Relaxation rate of a facilitated spin chain with additive rates

In equilibrium the sites of an infinite chain independently hold 0 or 1, with probabilities 1/5 and 4/5. Site i is redrawn at a rate equal to the number of the sets {i − 1, i + 3}, {i + 1, i + 2} and {i + 2, i + 3} that hold only 1's. Bound the generator's gap Δ.

All bounds are rounded outwards (lower ones down, upper ones up). The percentage width comes from the printed bounds, as does the percentage after “at least”, which is rounded down.

Minus the generator is H = Σhᵢ, where hᵢ = g(1 − average over site i), and the rate g depends on the context, which is written with a dot for that site. A site with 111 on its right is always mobile, so that string can spread to free any site, and only constants are invariant.

On 2 free sites (in parentheses) between fixed ones, the slowest blocks of H are
0(00,01)011 (and 6 more with this spectrum): [[4,−4], [−1,1]]/5, eigenvalues 0, 1
0(00,01,10,11)110 (and 1 more with this spectrum): [[8,−4,−4,0], [−1,9,0,−8], [−1,0,5,−4], [0,−2,−1,3]]/5, characteristic polynomial x(x − 1)(5x² − 20x + 19), eigenvalues 0, 1, (10 − √5)/5, (10 + √5)/5
0(00,01,10,11)111: [[12,−8,−4,0], [−2,10,0,−8], [−1,0,13,−12], [0,−2,−3,5]]/5, characteristic polynomial x(25x³ − 200x² + 509x − 410), eigenvalues 0, 1.70, 2.63, 3.67
0(01,10,11)101 (and 1 more with this spectrum): [[4,0,−4], [0,4,−4], [−1,−1,2]]/5, eigenvalues 0, 4/5, 6/5
0(10,11)011: [[8,−8], [−2,2]]/5, eigenvalues 0, 2
1(00,01,10,11)110: [[12,−4,−8,0], [−1,13,0,−12], [−2,0,6,−4], [0,−3,−1,4]]/5, characteristic polynomial x(x − 1)(5x² − 30x + 44), eigenvalues 0, 1, (15 − √5)/5, (15 + √5)/5

On 3 free sites, the slowest blocks of H are
0(000,001,010,011,100,101,110,111)110: [[8,−4,−4,0,0,0,0,0], [−1,13,0,−8,0,−4,0,0], [−1,0,5,−4,0,0,0,0], [0,−2,−1,11,0,0,0,−8], [0,0,0,0,12,−4,−8,0], [0,−1,0,0,−1,14,0,−12], [0,0,0,0,−2,0,6,−4], [0,0,0,−2,0,−3,−1,6]]/5, eigenvalues 0, 0.674, 1, 1.66, 2.05, …
0(010,011,110,111)001 (and 1 more with this spectrum): [[4,−4,0,0], [−1,5,0,−4], [0,0,4,−4], [0,−1,−1,2]]/5, characteristic polynomial x(x − 1)(5x² − 10x + 4), eigenvalues 0, (5 − √5)/5, 1, (5 + √5)/5
0(010,011,100,101,110,111)011 (and 1 more with this spectrum): [[8,−8,0,0,0,0], [−2,6,0,0,0,−4], [0,0,8,−4,−4,0], [0,0,−1,5,0,−4], [0,0,−1,0,9,−8], [0,−1,0,−1,−2,4]]/5, characteristic polynomial x(625x⁵ − 5000x⁴ + 15225x³ − 21870x² + 14684x − 3648), eigenvalues 0, 0.625, 1.06, 1.57, 2.22, …

A short certificate, checked exactly, is M = 0.35{h₁,h₂} + 0.1{h₂,h₃} + 0.55{h₃,h₄} + 0.36{h₁,h₃} + 0.64{h₂,h₄} + {h₁,h₄} + ΣᵢΣ_P aᵢ(P) g(P) Pᵢ ≥ 0, where h = Σg(P) P, with one projector P for each context:
context | g | a₁, a₂, a₃, a₄ | g − Σa
0·011 | 1 | 0.9, 0.15, −0.75, 0.59 | 0.11
0·110 | 1 | 0.14, 0.23, 0, 0.52 | 0.11
0·111 | 2 | 0.5, 0.4, 0.5, 0.49 | 0.11
1·001 | 1 | 0.35, 0.01, 0.2, 0.33 | 0.11
1·011 | 2 | 1.6, −0.1, −0.3, 0.69 | 0.11
1·101 | 1 | 0.3, 0.05, 0.1, 0.44 | 0.11
1·110 | 1 | 0.15, 0.26, 0.12, 0.36 | 0.11
1·111 | 3 | 0.35, 0.3, 0.7, 1.54 | 0.11
The anticommutators have total weight 1 at each distance up to 3, as in H², and farther terms commute and have products ≥ 0. So the translates of M add up to at most H² − 0.11H, and Δ ≥ 0.11.

Upper bounds. A test function Σₓe^(ikx)uₓ gives Δ ≤ f/S, its Dirichlet form over its variance, per site. Below, [w] is 1 where the string w occurs and 0 elsewhere. For u = [000000] at k = 0, f sums probability × rate × |change|² over one direction of each move that contributes: 00000(1→0)011 64/1953125 × 1/5 × 4; 00000(1→0)110 64/1953125 × 1/5 × 1; 00000(1→0)111 256/1953125 × 2/5 × 1; 10000(1→0)011 256/1953125 × 1/5 × 1. S is the Fourier sum of the covariances at all distances, and both come from unrounded values. The best few distinct bounds from each length of string, with k the best multiple of π/2 or π/3 for each u:
u | mean | covariance at distance 0, 1, … | k | S | f | Δ ≤
[0] | 1/5 | 4/25 | 0 | 4/25 | 192/625 | 48/25
[00] | 1/25 | 24/625, 4/625 | 0 | 32/625 | 0.090112 | 44/25
[01] | 4/25 | 84/625, −16/625 | π | 116/625 | 0.381 | 2.06
[000] | 1/125 | 124/15625, 24/15625, 4/15625 | 0 | 36/3125 | 1408/78125 | 352/225
[010] | 4/125 | 484/15625, −16/15625, 64/15625 | π | 644/15625 | 6272/78125 | 224/115
[0000] | 1/625 | 0.00160, 0.000317, 24/390625, 4/390625 | 0 | 928/390625 | 1088/390625 | 34/29
[00000] | 1/3125 | 0.000320, 0.0000639, 0.0000127, 2.46×10⁻⁶, … | 0 | 0.000479 | 0.000557 | 1.17
[000000] | 1/15625 | 0.0000640, 0.0000128, 2.56×10⁻⁶, 5.08×10⁻⁷, … | 0 | 23424/244140625 | 1088/9765625 | 425/366
Optimizing u on 2, 3, 7, 9 sites (2, 4, 64, 256 parameters, 0.4 s) gives Δ ≤ 1.61, 1.33, 0.693, 0.632 at k = 0.

Lower bounds. Let εₘ be the least nonzero level of m consecutive terms with the worst fixed boundary. Terms more than 3 apart commute, so their products are ≥ 0, and ‖h‖ ≤ 3. Squaring the block and adding its translates, as Knabe did, then gives Δ ≥ (mεₘ − 3² × 3)/(m − 3), which no length below makes positive. More flexibly, a semidefinite program makes Σᵢⱼhᵢhⱼ/(m − |i − j|) − γΣhᵢ/m + Y⊗1 − 1⊗Y ≥ 0 on the block, where Y acts on the excited states of m − 1 terms, within each class of strings that they connect. Over all translates Y cancels and only distant products are missing, so H² ≥ γH and Δ ≥ γ.
m | largest matrix | εₘ ≥ | that boundary | unknowns in Y | γ | seconds
4 | 16 | 0.5527 | 0…001 | 211 | 0.218 | 0.2
5 | 32 | 0.4474 | 0…001 | 935 | 0.402 | 0.6
6 | 64 | 0.4086 | 0…011 | 3921 | 0.432 | 17
7 | 128 | 0.4086 | 0…011 | – | not run | 0.1
8 | 256 | 0.3653 | 0…011 | – | not run | 0.3

What mattered at m = 5. Each version of that inequality is limited by a worst block state (uncertified), whose products at distance 0, 1, … add up to about the best γ, in units of its energy. With Y = 0 it has 28, 22, 20, 17, 13% of its energy on successive terms, whereas Y forces equal shares.
version | % of its energy in the leading contexts | products by distance | γ
Y = 0 | 0·111: 39, 1·111: 27, 0·011: 26, 1·011: 4, the rest: 4 | 1.976, 0.213, −1.450, −0.899, 0.007 | none
no products beyond distance 3 | 1·110: 28, 0·111: 17, 1·001: 16, 1·111: 12, the rest: 27 | 1.454, 0.064, −0.744, −0.402 | 0.370
full | 1·110: 36, 1·001: 21, 0·111: 12, 0·110: 9, the rest: 22 | 1.319, 0.054, −0.669, −0.313, 0.011 | 0.402

So 0.432 ≤ Δ ≤ 0.632, a width of 32% of the upper bound. The level ε₈ ≤ 0.3654, with 6, <1, 36, ≈0, 41, ≈0, ≈0, 17% of its energy on successive terms, lies at least 15% below Δ: the ends put it inside the bulk gap.